¹⁰B in the p3/2–p1/2 shell model with a Gaussian force, spin 2

¹⁰B is modelled as three protons and three neutrons outside an inert ⁴He core, in the finite basis of the orbits 0p3/2 and 0p1/2 at ε = 0 and 3 MeV. They interact only through the force v exp(−r₁₂²/(0.6 b)²), for oscillator orbitals of length b, with v = −60, −60, 0 and 0 MeV in triplet-even, singlet-even, triplet-odd and singlet-odd states. Bound E, the lowest of the 24 levels with spin I = 2.

Bounds are rounded outwards (lower ones down, upper ones up). Gaps come from the printed numbers, and each set of other percentages is rounded to sum to 100%, counting any unlisted rest.

Diagonal elements of the interaction V, in MeV:
p3/2–p3/2, J = 0…3: −2.50, −1.53, −0.61, −1.83
p3/2–p1/2, J = 1, 2: −2.56, −1.83 (T = 0) and 0, −1.22 (T = 1)
p1/2–p1/2, J = 0, 1: −1.25, −1.49
Between J = 0 pairs in p3/2, p1/2, V ≈ [−2.50, −1.77; −1.77, −1.25].

Average over all determinants of protons (p3/2)³, neutrons (p3/2)³. Pair counts times means of the unrounded V, isospin 0 then 1, are 5.625·(−1.738) + 9.375·(−0.925) for p3/2–p3/2. With Σε = 0, this centroid, taken without regard to spin, is −18.45.

H is the sum over 15 pairs of V + (ε₁ + ε₂)/5, whose lowest eigenvalues, with their (J, T), are at least −3.431 (0, 1), −3.383 (1, 0), −1.829 (3, 0) and −1.477 (2, 1). So E ≥ 15·(−3.431) ≥ −51.47. By Yang's bound one pair state holds at most 6·8/(2·12) = 2 pairs, so filling the multiplets gives E ≥ 6·(−3.431) + 6·(−3.383) + 3·(−1.829) ≥ −46.38.

Minimizing ⟨H⟩ over two-body density matrices that obey necessary conditions gives a lower bound. Coupled to good angular momentum, the matrix has 15 entries, with ⟨I²⟩ = 6 (which fixes the spin only on average). D, Q and G require ⟨O†O⟩ ≥ 0 for O = aa, a†a† and a†a, and T1 and T2 require ⟨O†O + OO†⟩ ≥ 0 for a†a†a† and a†a†a, in blocks labelled by the rank and isospin of O. Where a row's optimum clearly violates a block not yet imposed, one is named.
conditions | blocks, largest size | E ≥ | gap | violated eigenvalue | time
D | 6, 3 | −42.71 | 1752% | G(0, 1): −2.1 | 10 ms
DQ | 12, 3 | −40.29 | 1567% | G(0, 1): −2.0 | 20 ms
DG | 14, 4 | −23.80 | 308% | T1(1/2, 1/2): −0.085 | 20 ms
DQG | 20, 4 | −23.80 | 308% | T1(1/2, 1/2): −0.085 | 30 ms
+T1 | 27, 5 | −22.43 | 204% | T2(5/2, 1/2): −0.048 | 40 ms
+T2 | 36, 17 | −22.23 | 189% | – | 70 ms
From above, diagonalization (50 states, 30 ms) gives −19.76. So −22.23 ≤ E ≤ −19.76 MeV, with the lower bound from the +T2 row, whose own certificate isn't printed. Gaps to that upper bound are shares of 1.31 MeV, the trial state's gain below the centroid.

In the trial state, the DQG certificate's squares make up its gap of 4.04 MeV (G 99%, D 1%). Of its 8 G blocks, these matter most. Listed, from unrounded values, are the lowest eigenvalue at the DQ optimum, the MeV lost if the block is dropped, its squares' value in the trial state, and the main transitions in its leading square.
block | eigenvalue | loss | value | transitions
(0, 1) | −2.00 | 6.4 | 1.64 | 62% p3/2→p3/2, 38% p1/2→p1/2
(1, 0) | −1.02 | 3.1 | 0.35 | 61% p1/2→p3/2, 29% p1/2→p1/2, 9% p3/2→p1/2
(1, 1) | −0.95 | 1.7 | 1.81 | 49% p1/2→p3/2, 36% p3/2→p3/2, 9% p3/2→p1/2
(2, 0) | 0.24 | 0.24 | 0.17 | 78% p1/2→p3/2, 21% p3/2→p1/2

The orbits' occupations (uncertified), and the number of pairs in the fullest J = 0 isotriplet:
optimum | p3/2 | p1/2 | pairs
DQ | 4.00 | 2.00 | <0.001
DQG | 5.21 | 0.79 | 2.09
+T1 | 5.45 | 0.55 | 1.80
+T2 | 5.46 | 0.54 | 1.81
diagonalization | 5.34 | 0.66 | 1.61

The lowest level of each of these spins, with the same H, has these two lower bounds and upper bound:
I | DQG | +T2 | E ≤
0 | −25.17 | −22.72 | −21.95
1 | −24.76 | −22.80 | −21.11
2 | −23.80 | −22.23 | −19.76
3 | −22.35 | −20.88 | −20.74
4 | −20.13 | −17.70 | −17.19
5 | −16.69 | −12.94 | −12.93
These figures can't order I = 1 or 2 against I = 0. Above the I = 0 level, I = 3 lies at 1.07 to 1.98, I = 4 lies at 4.25 to 5.53 and I = 5 lies at 9.01 to 9.79 MeV. A mixture of the I = 0 and 3 trial states has the same ⟨I²⟩ as I = 2 and an energy of at most −21.34, so no further positivity condition could lift that spin's bound above that energy.